Bottom of the lowest band, from local energies, in a base-centred monoclinic lattice with space group C2

A particle in the infinite continuum has H = −∇² + V, where

V = −0.4 C₁ + 0.4 C₂ + 0.2 C₃
C₁ = cos z
C₂ = cos x cos y
C₃ = cos(x − z) sin y

The coordinates are the phases bᵢ·r of the conventional cell's reciprocal basis, so ∇² = ∂x² + 0.5∂x∂z + 1.25∂y² + 1.5∂z², with energies in units of ħ²b₁²/2m. Reciprocal vectors G = (h, j, l) have integer entries with h + j even, and |G|² = h² + 0.5hl + 1.25j² + 1.5l². Bound the least energy E₀, which is measured from V's mean.

Bounds are rounded outwards (lower ones down, upper ones up). Percentages come from the printed numbers.

Term by term V ≥ −(0.4×1 + 0.4×1 + 0.2×1) = −1, and subdividing the cell proves V ≥ v = −0.848. To improve on E₀ ≥ −0.848, write H = (∇ + ∇S)†·(∇ + ∇S) + ε, with S real and periodic. Here ε = V + ∇²S − |∇S|² is the local energy of exp(−S). The first term is nonnegative and annihilates exp(−S), so min ε ≤ E₀ ≤ max ε (Barta).

Build S from C₁, C₂ and C₃. Each symmetrized wave C below has −∇²C = tC, so its coefficient in ∇Cᵢ·∇Cⱼ is that in CᵢCⱼ times (tᵢ + tⱼ − t)/2.

wave | t | size at most
C₁ | 1.5 | 1
C₂ | 2.25 | 1
C₃ | 3.25 | 1
C₄ = cos x sin y | 2.25 | 1
C₅ = cos(x − z) cos y | 3.25 | 1
C₆ = cos 2x | 4 | 1
C₇ = cos(x + z) cos y | 4.25 | 1
C₈ = cos 2y | 5 | 1
C₉ = cos 2z | 6 | 1
C₁₀ = sin 2y cos z | 6.5 | 1
C₁₁ = cos(x − 2z) sin y | 7.25 | 1
C₁₂ = cos(2x − 2z) | 8 | 1
C₁₃ = cos 2x cos 2y | 9 | 1
C₁₄ = cos(2x − z) sin 2y | 9.5 | 1
C₁₅ = cos(2x − 2z) cos 2y | 13 | 1

C₁² = 1/2 + (1/2) C₉, so |∇C₁|² = 3/4 − (3/4) C₉
C₁C₂ = (1/2) C₅ + (1/2) C₇, so ∇C₁·∇C₂ = (1/8) C₅ − (1/8) C₇
C₁C₃ = (1/2) C₄ + (1/2) C₁₁, so ∇C₁·∇C₃ = (5/8) C₄ − (5/8) C₁₁
C₂² = 1/4 + (1/4) C₆ + (1/4) C₈ + (1/4) C₁₃, so |∇C₂|² = 9/16 + (1/16) C₆ − (1/16) C₈ − (9/16) C₁₃
C₂C₃ = (1/4) C₁₀ + (1/4) C₁₄, so ∇C₂·∇C₃ = −(1/8) C₁₀ − (1/2) C₁₄
C₃² = 1/4 − (1/4) C₈ + (1/4) C₁₂ − (1/4) C₁₅, so |∇C₃|² = 13/16 − (3/16) C₈ − (3/16) C₁₂ + (13/16) C₁₅

For S = s₁C₁ + s₂C₂ + s₃C₃, ε has mean −0.75 s₁² − 0.5625 s₂² − 0.8125 s₃², and its terms include C₁ times −0.4 − 1.5 s₁, C₂ times 0.4 − 2.25 s₂ and C₃ times 0.2 − 3.25 s₃.

The coefficients −4/15, 8/45 and 4/65 would make ∇²S cancel V. Tuned for a term-by-term estimate, S = −0.26 C₁ + 0.18 C₂ + 0.061 C₃ gives
ε = −0.0719483125 − 0.01 C₁ − 0.005 C₂ + 0.00175 C₃ + 0.019825 C₄ + 0.0117 C₅ − 0.002025 C₆ − 0.0117 C₇ + 0.0027226875 C₈ + 0.0507 C₉ + 0.002745 C₁₀ − 0.019825 C₁₁ + 0.0006976875 C₁₂ + 0.018225 C₁₃ + 0.01098 C₁₄ − 0.0030233125 C₁₅.
The waves add up to at most 0.17092 in size, so E₀ ≥ −0.2429.

Tuned for the true minimum, S = −0.21 C₁ + 0.17 C₂ + 0.062 C₃ gives
ε = −0.0524545 − 0.085 C₁ + 0.0175 C₂ − 0.0015 C₃ + 0.016275 C₄ + 0.008925 C₅ − 0.00180625 C₆ − 0.008925 C₇ + 0.002527 C₈ + 0.033075 C₉ + 0.002635 C₁₀ − 0.016275 C₁₁ + 0.00072075 C₁₂ + 0.01625625 C₁₃ + 0.01054 C₁₄ − 0.00312325 C₁₅.
At (0, 3π/2, π/2), ε ≈ −0.1425, and subdivision proves −0.1612 ≤ ε ≤ 0.102 everywhere.

Since min ε is concave in S, it can be maximized numerically, and then proved by subdivision. The listed waves join S in order of their terms' sizes in the last ε above. The shortfall is measured from the upper end of −0.07261 ≤ E₀ ≤ −0.07260, which Ritz's method and a Schur complement give in 511 fully symmetric functions (the ground state is positive, so it has that symmetry).

waves in S | rounded coefficients of C₁, C₂, C₃ | E₀ ≥ | relative shortfall | time
C₁, C₂ and C₃ | −0.21, 0.17, 0.062 | −0.1612 | 122% | 0.1 s
+ C₄, C₉ | −0.25, 0.17, 0.054 | −0.1103 | 52% | 68 ms
+ C₁₁, C₁₃, C₁₄ | −0.26, 0.18, 0.061 | −0.0912 | 26% | 0.2 s
+ C₅, C₆, C₇, C₈, C₁₀, C₁₂, C₁₅ | −0.26, 0.18, 0.061 | −0.0809 | 11% | 0.4 s
+ 15 more from the previous row's ε | −0.26, 0.18, 0.061 | −0.0756 | 4.1% | 2.0 s

Add one wave to C₁, C₂ and C₃ and optimize again, for six of the twelve others. C₄ with a rounded coefficient of 0.0098 gives E₀ ≥ −0.1414 (removing 22% of the shortfall), C₉ with 0.0091 gives −0.1218 (44%), C₁₁ with −0.0033 gives −0.1414 (22%) and C₁₃ with 0.0034 gives −0.1371 (27%). C₅ and C₁₄ each remove little or nothing.

Second-order perturbation theory gives −0.4²×(1/2)/1.5 − 0.4²×(1/4)/2.25 − 0.2²×(1/4)/3.25 ≈ −0.07419, which is provably too low, by about 2.2% of |E₀|.